Weighted clusters for the spin-1/2 XY model on the centred pyrochlore lattice, J = (1, −0.8), Δ = 0

Spins 1/2 sit on the infinite centred pyrochlore lattice (an extra site inside every tetrahedron). Its 3D cell has six sites (A1 to A4, B1, B2), and A2(0,1,0) is A2 shifted by (0,1,0) cells. Each cell's 20 bonds form two symmetry classes:
class 1, J₁ = 1: A1–A2, A1–A2(0,1,0), A1–A3, A1–A3(1,0,0), A1–A4, A1–A4(0,0,−1), A2–A3, A2–A3(1,−1,0), A2–A4, A2–A4(0,−1,−1), A3–A4, A3–A4(−1,0,−1) (making a connected net)
class 2, J₂ = −0.8: A1–B1, A1–B2, A2–B1(0,−1,0), A2–B2, A3–B1(−1,0,0), A3–B2, A4–B1(0,0,1), A4–B2 (spokes, making a connected net)
H = Σ J (SˣᵢSˣⱼ + SʸᵢSʸⱼ + Δ SᶻᵢSᶻⱼ) counts each bond once, with Δ = 0 and ħ = 1. Bound the ground-state energy per site, e.

Bounds are rounded outwards (lower ones down, upper ones up). Gaps and percentages come from the printed numbers.

Let t₁, t₂ be the means of ⟨SˣSˣ + SʸSʸ⟩ over each class and z₁, z₂ those of ⟨SᶻSᶻ⟩ over each class. Then e = 2t₁ − (16/15)t₂. One bond splits by its total Sᶻ, with levels −0.5, 0.5, 0 in class 1; −0.4, 0.4, 0 in class 2. Term by term, e ≥ −2 × 0.5 − (4/3) × 0.4 > −1.5334.

Any state bounds e from above. These repeat a unit along the given cell vectors, perhaps with commuting or disjoint gates on top, so that interval arithmetic can evaluate them on the infinite lattice.
optimized unit | repeated by | e ≤
six unentangled spins | (1,0,0) (0,1,0) (0,0,1) | −0.1933
six spins with 20 commuting gates exp(−iθSᶻSᶻ), one a bond, in local axes | (1,0,0) (0,1,0) (0,0,1) | −0.2394
one 16-site and one 8-site cluster | (1,0,0) (1,−2,0) (0,1,2) | −0.2476
one 16-site and one 8-site cluster joined by four 4-site gates | (1,0,0) (1,−2,0) (0,1,2) | −0.2564

For Anderson's cluster bound, spread one cell's total couplings, 12 for t₁, −6.4 for t₂, 0 for z₁ and 0 for z₂, over the matching terms in a cluster, to make an operator W. Averaged over its symmetry copies, ⟨W⟩ = 6e in the ground state, so e ≥ λ/6 for its lowest eigenvalue λ. The weights can be tuned, and other terms added with weights that cancel over equivalent places, since neither changes that average. These are six of 49 clusters tried with tuned weights, each the best trade-off of bound and simplicity in its size range, except IV, picked as a weaker contrast:
I, B1 with its four neighbours: B1, A1, A2(0,1,0), A3(1,0,0), A4(0,0,−1)
II, a tetrahedron with three of its 13 neighbours: A1, A2, A4, B2, A3, A1(0,−1,0), A4(0,−1,−1)
III, A1 with its eight neighbours: A1, B1, B2, A2, A3, A4, A2(0,1,0), A3(1,0,0), A4(0,0,−1)
IV, B1 with its four neighbours and four further sites: B1, A1, A2(0,1,0), A3(1,0,0), A4(0,0,−1), B2, B2(1,0,0), B2(0,1,0), B2(0,0,−1)
V, B1 with its four neighbours and seven further sites: B1, A1, B2, A2(0,1,0), A3(1,0,0), A4(0,0,−1), A2, A3, A4, A1(1,0,0), A1(0,1,0), A1(0,0,−1)
VI, a triangle with its ten neighbours: A1, A2, B2, A3, A4, B1, B1(0,−1,0), A1(0,−1,0), A2(0,1,0), A3(1,0,0), A4(0,0,−1), A3(1,−1,0), A4(0,−1,−1)

The table has certified lower bounds on e, with the number of free weights in brackets. The gap is from a row's best bound to the best trial state's energy, relative to that energy's magnitude, 0.2564.
cluster | sites | bonds by class | equal weights | tuned weights | added pair terms | added four-site terms | gap | seconds
I | 5 | 6+4 | −0.3334 | none free | none free | none free | 30% | <0.1
II | 7 | 9+4 | −0.3633 | −0.3177 (14) | −0.3177 (16) | −0.3165 (99) | 23% | 0.4
III | 9 | 12+8 | −0.3207 | −0.2974 (4) | none free | −0.2959 (12) | 15% | 0.8
IV | 9 | 6+8 | −0.4567 | −0.3334 (2) | none free | none free | 30% | 0.4
V | 12 | 15+8 | −0.4300 | −0.2974 (14) | −0.2973 (22) | not run | 16% | 6
VI | 13 | 18+12 | −0.3160 | −0.2949 (20) | −0.2940 (32) | not run | 15% | 7
On VI, tuned weights close 35% of the gap from −0.3160 and added pair terms 1.5%. The 7 sites of II beat the 9 of IV by 0.0169.

Number the sites of III from 1 to 9. Each row's terms share its weight evenly.
for | terms | equal weight | mean in a ground state of that W | tuned weight
t₁ | 1–4, 1–5, 1–6, 1–7, 1–8, 1–9 | 6 | −0.105 | 7.167
t₁ | 4–5, 4–6, 5–6, 7–8, 7–9, 8–9 | 6 | −0.167 | 4.833
t₂ | 1–2, 1–3 | −1.6 | −0.087 | −2.051
t₂ | 2–7, 2–8, 2–9, 3–4, 3–5, 3–6 | −4.8 | 0.090 | −4.349
z₁ | 1–4, 1–5, 1–6, 1–7, 1–8, 1–9 | 0 | −0.050 | 0.679
z₁ | 4–5, 4–6, 5–6, 7–8, 7–9, 8–9 | 0 | −0.083 | −0.679
z₂ | 1–2, 1–3 | 0 | 0.033 | 0.417
z₂ | 2–7, 2–8, 2–9, 3–4, 3–5, 3–6 | 0 | −0.044 | −0.417
Equal weights let t₂ be −0.087 on 1–2 but 0.090 on the equivalent 2–7. Tuning gives these two terms the weights −1.0 and −0.72, and both means become 0.080 in a mixture of the tuned W's lowest states. For total Sᶻ = 1/2, 3/2, 5/2, 7/2, 9/2, W's lowest levels are −1.7840, −1.7840, −1.6445, −1.5210, 0.0000. With these rounded weights, interval Cholesky factorization proves W ≥ −1.7841, so e ≥ −0.2974.

The best lower bound is the table's entry for VI with added pair terms, whose certificate isn't printed. So −0.2940 ≤ e ≤ −0.2564, which is 0.0631 to 0.1007 below the unentangled state's −0.1933.
uncertified mean | optimum of cluster VI | best trial state | difference × coefficient in e
t₁ | −0.1095 | −0.0783 | 0.0624
t₂ | 0.0703 | 0.0936 | −0.0249
z₁ | −0.0455 | −0.0238 | 0.0000
z₂ | −0.0352 | −0.0408 | 0.0000
The last column adds up to 0.0375, which differs from cluster VI's gap of 0.0376 owing to rounding.

Retuning cluster V, without added terms, at other values of Δ gives these bounds, beside its uncertified means:
Δ | e ≥ | t₁ | t₂ | z₁ | z₂
−0.6 | −0.5135 | 0.01 | 0.10 | 0.23 | −0.23
−0.4 | −0.3758 | 0.01 | 0.12 | 0.22 | −0.22
−0.2 | −0.2971 | −0.09 | 0.11 | −0.03 | −0.08
0.2 | −0.3146 | −0.12 | 0.06 | −0.06 | −0.01
0.4 | −0.3359 | −0.12 | 0.05 | −0.06 | −0.005
0.8 | −0.3856 | −0.12 | 0.04 | −0.06 | 0.01
Used as a trial state at another Δ, the original ground state has energy e + (2z₁ − (16/15)z₂)(Δ), which can't be below that row's bound. Since e ≤ −0.2564, Δ = 0.8 gives 2z₁ − (16/15)z₂ ≥ (−0.3856 + 0.2564)/0.8 ≥ −0.162 and Δ = −0.2 gives 2z₁ − (16/15)z₂ ≤ (−0.2971 + 0.2564)/(−0.2) ≤ 0.204.